Carrying a lower bound's operators from one geometry to the next: one Si–F σ bond and one unpaired electron of CH₃O···F···SiH₃ with F 2.43 Å from O and 1.78 Å from Si

The reacting complex CH₃O···F···SiH₃, with F 2.43 Å from O and 1.78 Å from Si, in a straight line. We keep 3 electrons in 3 atom-centred combinations of ROHF/6-31G* orbitals of the doublet, and freeze the other 40. They are 1 = sp(F→Si), 2 = p(O), 3 = sp(Si→F).

Let a_p and b_p remove an up and a down electron from orbital p, and E_pq = a_p†a_q + b_p†b_q. Then H = Σ h_pq E_pq + ½ Σ (pq|rs) (E_pq E_rs − δ_qr E_ps) is defined by these rounded integrals, with h_pq = h_qp and (pq|rs) = (qp|rs) = (rs|pq). Any others are set to zero. That can drop small repulsion integrals, apart from their mean field, which we add to h. With that and the rounding, this H is only a model of the active space. Energies are in millihartree.
h11 = −2026, h22 = −949, h33 = −853, h12 = −26, h13 = −369
(11|11) = 1059, (11|22) = 199, (11|33) = 401, (22|22) = 782, (22|33) = 140, (33|33) = 407
(13|13) = 19
(11|12) = −7, (11|13) = 33, (22|12) = −2, (22|23) = 7, (33|12) = −2, (33|13) = 32, (33|23) = −2

E₀ is the lowest energy of this finite-basis H for 3 electrons with total spin 1/2. ⟨H⟩ is linear in the moments γ_pq = ⟨E_pq⟩ and Γ(pq|rs) = ⟨E_pq E_rs⟩ − δ_qr γ_ps, the spin-free one- and two-electron reduced density matrices (RDMs). As H is real, we can take the state to be real, with γ_pq = γ_qp and Γ(pq|rs) = Γ(rs|pq) = Γ(qp|sr). Minimizing ⟨H⟩ over all values of the moments that meet a chosen set of necessary conditions is a semidefinite program, and gives a lower bound (the variational 2-RDM method, or bootstrap).

Our operators are the excitations E_pq, the triplet excitations M_pq = √6 b_p†a_q, the singlet pairs S_pq = b_q a_p + b_p a_q, the triplet pairs T_pq = √6 a_q a_p, the hole pairs S† and T†, and c_p = √2 a_p and c†. The square roots only clear fractions. Averaging a state over all directions of its spin leaves γ and Γ unchanged, so we always do so, for trial states too. Then γ and Γ determine the averages of our operators' products. Normal ordering gives
⟨M_pq†M_rs⟩ = 3δ_pr γ_qs − Γ(qp|rs) − 2Γ(qs|rp)
⟨S_pq†S_rs⟩ = Γ(pr|qs) + Γ(ps|qr)
For holes, add 2δ_pq w_rs + 2δ_rs w_pq − δ_ps w_rq − δ_rq w_ps to each Γ(pq|rs), where w = δ − γ.

The N-representability conditions that we impose are:
- Sum rules, two for the number of electrons and one for the total spin: Σ γ_pp = 3, Σ_r Γ(pq|rr) = 2γ_pq and Σ Γ(pq|qp) = 0.
- Box bounds: 0 ≤ γ_pp ≤ 2, 0 ≤ Γ(pp|qq) ≤ 4, and any other γ is within ±1 and Γ within ±2.
- ⟨A†A⟩ ≥ 0 for each single operator A above.
- The square O†O has ⟨O†O⟩ ≥ 0 for every real combination O of the operators in a chosen basis, so that their moment matrix ⟨A†B⟩ is positive semidefinite. It has a block for each type of operator, and the constant 1 counts as type E. Complete blocks give the P (S, T), Q (S†, T†) and G (E, M) conditions.

This H is small enough to diagonalize, so we do that first. To make a trial state, we take the main kets of the exact lowest state, and optimize and round their amplitudes. This trial state, which we don't normalize, gives an upper bound. In its kets, pq creates the singlet pair a_p†b_q† + a_q†b_p†, pp creates a_p†b_p†, and a lone p creates a_p†.
ψ = 200|11 2⟩ + 98|13 2⟩ + 33|33 2⟩ − 6|22 1⟩ − 5|11 3⟩ − 2|22 3⟩ + 2|33 1⟩
Its energy is U ≈ −3870.309, and its correlation energy, counted from the determinant of its most occupied natural orbitals, is 5.2. The orbitals hold 1.64, 1.00 and 0.35 electrons, each rounded separately. By the gap we mean U minus the lower bound, and by a gain or loss a rise or fall of the lower bound. We also solve with complete blocks beforehand, and use that bound and E₀ to judge our progress and decide when to stop.

We start with the operators that act only within orbitals {1, 3}:
Block E: 1, E11, E13, E31, E33
Block M: M11, M13, M31, M33
Block S: S11, S13, S33
Block S†: S11†, S13†, S33†
Block T: T13
Block T†: T13†
Block c: c1, c3
Block c†: c1†, c3†
The bound is then −3985.2.

At each step we look for single operators or small groups that would rule out the current minimizer, and shortlist them, mainly by cheap estimates that use ψ. We try each candidate by solving again, and keep the one that raises the bound most per operator. Those that we show or work through are picked afterwards: the winner, and a sample that favours large gains and violations. Choices are made before rounding, and ties or very near ties are broken arbitrarily. Gains, losses and computed bounds follow from the rounded gaps, so a very small gain or loss shows as zero. Moments, matrix entries, weights and other diagnostics are each rounded from unrounded values, so they can disagree in the last digits, or show as zero when small. Numbers are computed in floating point unless they are called proved. Proved bounds are rounded outwards, and the windows between them come from the printed numbers, as do percentages. By the minimizer we mean the optimal moments, taken near their analytic centre if they aren't unique.

In tables, O combines the new operators, and perhaps some already in the basis, so that its square has a negative average at the minimizer.

Steps 1 to 7, showing only what we keep:
step | gap | add | O | ⟨O†O⟩ | in ψ | gain
1 | 114.9 | E12 | E12 − 0.6 E11 | −2.3 | 1.2 | 39.7
2 | 75.2 | M23 | M23 + M33 | −10 | 1.5 | 42.3
3 | 32.9 | E21 | E13 − 0.8 E11 − 0.6 E21 + 0.8 | −0.44 | 0.35 | 24.3
4 | 8.55 | S23 | S23 + 0.9 S33 | −1.0 | 0.23 | 7.19
5 | 1.358 | S22 | S22 + 0.9 S23 | −0.38 | 0.19 | 0.505
6 | 0.853 | M12 | M11 + M33 − 0.3 M12 | −0.044 | 0.035 | 0.222
7 | 0.631 | T23† | T13† + 0.04 T23† | −0.0043 | 0.00038 | 0.304

With 7 operators added, the gap is 0.327. We stop here, and accept this gap against the 0.020 that complete blocks would leave. We try removing each operator in turn, and drop T13, c1, c3, c1† and c3†, which add little. The gap is then 0.327.

The dual solution is a certificate: it writes ⟨H⟩ as the bound plus nonnegative terms, such as weighted squares. A term's slack is its value in ψ, so the slacks add up to the gap and show where the bound, or ψ, falls short. In a tight certificate, an operator's square can therefore have a large weight only if the operator nearly annihilates ψ. A certificate's split into squares isn't unique, so squares that we quote in different places can come from different splits.

The sum-of-squares certificate for the conditions that we chose, rounded to rational numbers and verified in exact arithmetic, proves E₀ ≥ −3870.637. These are some of its main squares:
weight | operator | slack
699 | E11 + 0.64 E33 − 0.38 E13 − 1.63 + … | 0.020
206 | E13 + 0.92 E33 − 0.14 E31 − 0.98 + … | 0.023
77 | S11† + 0.81 S13† + 0.23 S33† | 0.003
28 | M33 + 0.99 M11 + 0.08 M23 − 0.06 M12 + … | 0.006
The operator E11 − 2.2 E13 takes an electron from the antibonding combination of sp(F→Si) and sp(Si→F), φ1 − 2.2φ3 (where φ_p is orbital p), which holds only 0.006 electrons. So its square averages to only 0.038 in ψ, against 3.0 for E11 alone.
To see why E13 and the constant go together, note that E13|13 2⟩ = 2 |11 2⟩. These kets have amplitudes 98 and 200 in ψ, so they cancel in E13 − 0.98. Its square averages to 0.15 in ψ, against 0.67 for E13 alone.
The operator S11† + 0.5 S13† puts an electron into the bonding combination of sp(F→Si) and sp(Si→F), φ1 + 0.5φ3, which already holds 1.99 electrons. So its square averages to only 0.017 in ψ, against 0.072 for S11† alone.

With the trial state, we have proved −3870.637 ≤ E₀ ≤ −3870.309, a window of 0.328, or 6.3% of ψ's correlation energy. Our earlier diagonalization gave E₀ ≈ −3870.323, so the lower bound is off by 0.314 and the upper by 0.014.

The next geometry: one Si–F σ bond and one unpaired electron of CH₃O···F···SiH₃ with F 1.64 Å from O and 2.09 Å from Si. The orbitals are now 1 = p(F→Si), 2 = p(O), 3 = p(Si→F). We number each geometry's orbitals to match the last as well as we can, by their names, integrals and mean-field density, and carry each operator over by those numbers. H now has these integrals:
h11 = −1651, h22 = −1144, h33 = −763, h12 = −157, h13 = −177, h23 = 1
(11|11) = 918, (11|22) = 336, (11|33) = 335, (22|22) = 804, (22|33) = 166, (33|33) = 409
(12|12) = 4, (13|13) = 14
(11|13) = −4, (11|23) = −6, (22|12) = −5, (22|13) = 3, (22|23) = 12, (33|13) = 19, (33|23) = −3

As before, we first diagonalize H, solve with complete blocks, and make a trial state:
ψ = 100|11 2⟩ + 50|13 2⟩ − 29|22 1⟩ − 20|11 3⟩ − 15|12 3⟩ − 15|22 3⟩ + 14|33 2⟩ + 5|33 1⟩
Its energy is U ≈ −3105.567, and its correlation energy, counted from the determinant of its most occupied natural orbitals, is 16.1. The orbitals hold 1.54, 1.03 and 0.43 electrons.

With the same 23 operators, the bound is −3124.62 and the gap is 19.05. This is what removing some of them would lose, for the last H and for this one:
operator | loss before | loss now
E11 | 2.138 | 48.2
E12 | 2.492 | 86.4
E21 | 0.329 | 39.1
S22 | 0.399 | 5.87
S33† | 0.060 | 0.00
T23† | 0.304 | 0.00

If a square averages to −v at the minimizer, forcing it up to zero should raise the bound by about kv²/2, where k is its stiffness. A new operator often gains more than that, since it allows other squares too. One extra solve gives the stiffness of every square: 1/k = gᵀ(∇²Φ)⁻¹g, where g is the gradient of that average with respect to the independent moments, and Φ = −μ Σ log det is the interior-point solver's barrier, summed over the blocks and scalar inequalities, at the central path's point with μ = gap/200.

Step 1. The gap is 19.05. We try 12 candidates, and show 9.
Terms with most slack, taking at most one from each block: the square of E13 − 0.69 E11 + 0.32 E12 + 0.18 E21 + … with weight 109 has 5.7; the square of M13 + 0.75 M12 − 0.47 M11 − 0.31 M33 + … with weight 25 has 4.3; the square of S33 + 0.54 S13 − 0.5 S11 − 0.31 S22 + … with weight 14 has 2.1.
(a) The minimizer has Γ(11|23) = 0.48 (−0.17 in ψ; coefficient −12 in ⟨H⟩, counting every term with this moment) and Γ(12|23) = 0 (−0.48 in ψ; coefficient 0 in ⟨H⟩). For A = M13, B = M12, C = M22 and D = M31,
⟨A†A⟩ = 3γ33 − 2Γ(11|33) − Γ(13|31) = 0.22
⟨A†B⟩ = 3γ23 − 2Γ(11|23) − Γ(12|31) = −0.26, ⟨B†B⟩ = 3γ22 − 2Γ(11|22) − Γ(12|21) = 0.56
⟨A†C⟩ = −2Γ(12|23) − Γ(13|22) = −0.72, ⟨B†C⟩ = −3Γ(12|22) = −0.70, ⟨C†C⟩ = 3γ22 − 3Γ(22|22) = 2.75
⟨A†D⟩ = −3Γ(13|13) = −0.39, ⟨B†D⟩ = −3Γ(12|13) = −0.25, ⟨C†D⟩ = −2Γ(12|23) − Γ(13|22) = −0.72, ⟨D†D⟩ = 3γ11 − 2Γ(11|33) − Γ(13|31) = 3.29
So O = A + 0.7B + 0.4C + 0.2D has ⟨O†O⟩ = −0.61, against 0.50 in ψ.
Adding M22 would give the enlarged matrix the lowest eigenvalue −0.55, whose eigenvector's square has stiffness 0.022, which suggests a gain of less than 0.01. It gains 2.60.
(b) The minimizer has Γ(11|23) = 0.48 (−0.17 in ψ; coefficient −12 in ⟨H⟩) and Γ(11|12) = 0.34 (0.24 in ψ; coefficient 0 in ⟨H⟩). For A = M11, B = M21 and C = M31,
⟨A†A⟩ = 3γ11 − 3Γ(11|11) = 1.42
⟨A†B⟩ = −3Γ(11|12) = −1.03, ⟨B†B⟩ = 3γ11 − 2Γ(11|22) − Γ(12|21) = 1.87
⟨A†C⟩ = −3Γ(11|13) = −1.77, ⟨B†C⟩ = −2Γ(11|23) − Γ(12|31) = −1.02, ⟨C†C⟩ = 3γ11 − 2Γ(11|33) − Γ(13|31) = 3.29
So O = A + 0.7B + 0.7C has ⟨O†O⟩ = −1.0, against 0.45 in ψ.
Adding M21 would give eigenvalue −0.63 and stiffness 23, so we expect 4.6. It gains 12.05.
Gains from other candidates: E23 → 4.77; E32 → 2.06; M32 → 0.99; S22† → 5.69; T12, T13 and T23 → 0.00; T12† → 0.03; c1†, c2† and c3† → 1.35.
We keep M21, which moves an electron from p(F→Si) to p(O) and flips its spin. The new certificate has M21 in the square of M11 + 0.45 M33 − 0.44 M12 + 0.38 M21 + 0.2 M31 + …, with weight 39, and its cross terms with M21 supply −12 of the coefficient −12 of Γ(11|23) in ⟨H⟩.

Step 2. The gap is 7.00. We try 10 candidates, and show 8.
(a) The minimizer has Γ(12|12) = −0.06 (0.03 in ψ; coefficient 4 in ⟨H⟩). For A = S11†, B = S22† and C = S13†,
⟨A†A⟩ = 4 − 4γ11 + 2Γ(11|11) = 0.08
⟨A†B⟩ = 2Γ(12|12) = −0.12, ⟨B†B⟩ = 4 − 4γ22 + 2Γ(22|22) = 0.08
⟨A†C⟩ = −2γ13 + 2Γ(11|13) = −0.22, ⟨B†C⟩ = 2Γ(12|32) = −0.13, ⟨C†C⟩ = 2 − γ11 − γ33 + Γ(11|33) + Γ(13|31) = 0.77
So O = A + 0.9B + 0.4C has ⟨O†O⟩ = −0.22, against 0.19 in ψ.
Adding S22† would give eigenvalue −0.14 and stiffness 110, so we expect 1.1. It gains 1.53.
(b) The minimizer has Γ(13|23) = −0.09 (−0.01 in ψ; coefficient 0 in ⟨H⟩), Γ(12|23) = −0.38 (−0.48 in ψ; coefficient 0 in ⟨H⟩), Γ(23|32) = −0.38 (−0.33 in ψ; coefficient 0 in ⟨H⟩), Γ(11|22) = 1.52, Γ(12|21) = −0.51, Γ(13|22) = 0.74, Γ(22|33) = 0.44, Γ(23|33) = 0.015 and Γ(33|33) = 0.02. For O = S23 − 0.6 S33 − 0.4 S12,
⟨O†O⟩ = [Γ(22|33) + Γ(23|32)] + 0.72Γ(33|33) + 0.16[Γ(11|22) + Γ(12|21)] − 2.4Γ(23|33) − 0.8[Γ(12|23) + Γ(13|22)] + 0.96Γ(13|23) = 0.060 + 0.014 + 0.162 − 0.036 − 0.288 − 0.086 = −0.174, against 0.027 in ψ.
Adding S12 would give eigenvalue −0.20 and stiffness 13, so we expect 0.26. It gains 2.29.
Gains from other candidates: E22 and E32 → 0.58; E23 → 0.58; E32 → 0.58; M22 → 0.19; S23† → 1.55; T12† → 0.03.
We keep S12, which takes a singlet pair from p(F→Si) and p(O). Note that S22|22 1⟩ = −2 S12|11 2⟩. These kets have amplitudes −29 and 100 in ψ, so they cancel in S22 − 0.58 S12. Its square averages to 0.030 in ψ, against 0.23 for S22 alone. The new certificate has S12 in the square of S22 − 0.55 S12 − 0.23 S33 + 0.16 S13 + …, with weight 41, and its cross terms with S12 supply −7.1 of the coefficient −12 of Γ(11|23) in ⟨H⟩.

Steps 3 and 4, showing only what we keep:
step | gap | add | O | ⟨O†O⟩ | in ψ | gain
3 | 4.71 | M32 | M11 + 0.55 M31 − 0.4 M12 + 0.4 M21 − 0.2 M32 | −0.028 | 0.056 | 1.69
4 | 3.02 | S23† | S11† − 0.3 S23† − 0.1 S33† | −0.014 | 0.0014 | 1.19

With 4 operators added, the gap is 1.829. We stop here, and accept this gap against the 1.109 that complete blocks would leave. We try removing each operator in turn, and drop S13†, T13† and T23†, which add little. The gap is then 1.858.

The sum-of-squares certificate for the conditions that we chose, rounded to rational numbers and verified in exact arithmetic, proves E₀ ≥ −3107.425. These are some of its main squares:
weight | operator | slack
322 | E33 + E11 − 0.27 E12 − 1.95 + … | 0.63
51 | M13 − 0.73 M11 − 0.53 M31 + 0.48 M12 + … | 0.64
25 | S13 − 0.62 S11 + 0.54 S23 + 0.07 S12 + … | 0.11
12 | M11 + 0.64 M31 + 0.43 M21 − 0.18 M33 + … | 0.33
The sum E11 + E33 counts the electrons in p(F→Si) and p(Si→F) together, and that number fluctuates much less than its parts: its variance is 0.079 in ψ, against 0.27 for E33 alone.

With the trial state, we have proved −3107.425 ≤ E₀ ≤ −3105.566, a window of 1.859, or 12% of ψ's correlation energy. Our earlier diagonalization gave E₀ ≈ −3105.597, so the lower bound is off by 1.828 and the upper by 0.031.

The next geometry: one O–F σ bond and one unpaired electron of CH₃O···F···SiH₃ with F 1.27 Å from O and 3.86 Å from Si. The orbitals are now 1 = sp(F→O), 2 = sp(O→F), 3 = sp(Si). H now has these integrals:
h11 = −1777, h22 = −1431, h33 = −618, h12 = −542, h13 = 5, h23 = −6
(11|11) = 1118, (11|22) = 570, (11|33) = 157, (22|22) = 980, (22|33) = 122, (33|33) = 414
(12|12) = 17
(11|12) = 18, (11|13) = 14, (22|12) = 24, (22|13) = 5, (22|23) = −3, (33|12) = −2

As before, we first diagonalize H, solve with complete blocks, and make a trial state:
ψ = 100|12 3⟩ + 97|11 3⟩ + 66|22 3⟩ + 4|11 2⟩ − 3|22 1⟩
Its energy is U ≈ −3812.988, and its correlation energy, counted from the determinant of its most occupied natural orbitals, is 26. The orbitals hold 1.15, 0.85 and 1.00 electrons.

With the same 24 operators, the bound is −3813.050 and the gap is 0.062. This is what removing some of them would lose, for the last H and for this one:
operator | loss before | loss now
E13 | 0.130 | 0.155
M21 | 7.60 | 0.608
M31 | 3.05 | 0.025
M33 | 0.477 | 0.066
S13 | 0.336 | 0.069
S33 | 1.91 | 0.064
S23† | 3.76 | 0.000

We add nothing here, and accept this gap against the 0.049 that complete blocks would leave. We try removing each operator in turn, and drop S11†, S23† and S33†, which add little. The gap is then 0.062.

The sum-of-squares certificate for the conditions that we chose, rounded to rational numbers and verified in exact arithmetic, proves E₀ ≥ −3813.050. These are some of its main squares:
weight | operator | slack
492 | E11 − 0.48 E12 + 0.33 E21 − 1.1 + … | 0.004
150 | M11 − 0.84 M12 + 0.46 M21 + … | 0.018
48 | S11 − 0.82 S12 − 0.23 S22 + 0.1 S13 + … | 0.002
32 | M12 + 0.68 M21 + … | 0.004
The operator E11 − 1.2 E12 takes an electron from the antibonding combination of sp(F→O) and sp(O→F), φ1 − 1.2φ2, which holds only 0.02 electrons. So its square averages to only 0.089 in ψ, against 1.7 for E11 alone.

With the trial state, we have proved −3813.050 ≤ E₀ ≤ −3812.987, a window of 0.063, or 0.24% of ψ's correlation energy. Our earlier diagonalization gave E₀ ≈ −3813.036, so the lower bound is off by 0.014 and the upper by 0.049.

Here is a summary, with the gap that each H has if we give it the final basis, or complete blocks:
F–O minus F–Si in Å | gap at first | added | dropped | kept | gap then | with the final basis | with complete blocks
0.65 | 114.9 | 7 | 5 | 23 | 0.327 | 0.045 | 0.020
−0.45 | 19.05 | 4 | 3 | 24 | 1.858 | 5.62 | 1.109
−2.59 | 0.062 | 0 | 3 | 21 | 0.062 | 0.062 | 0.049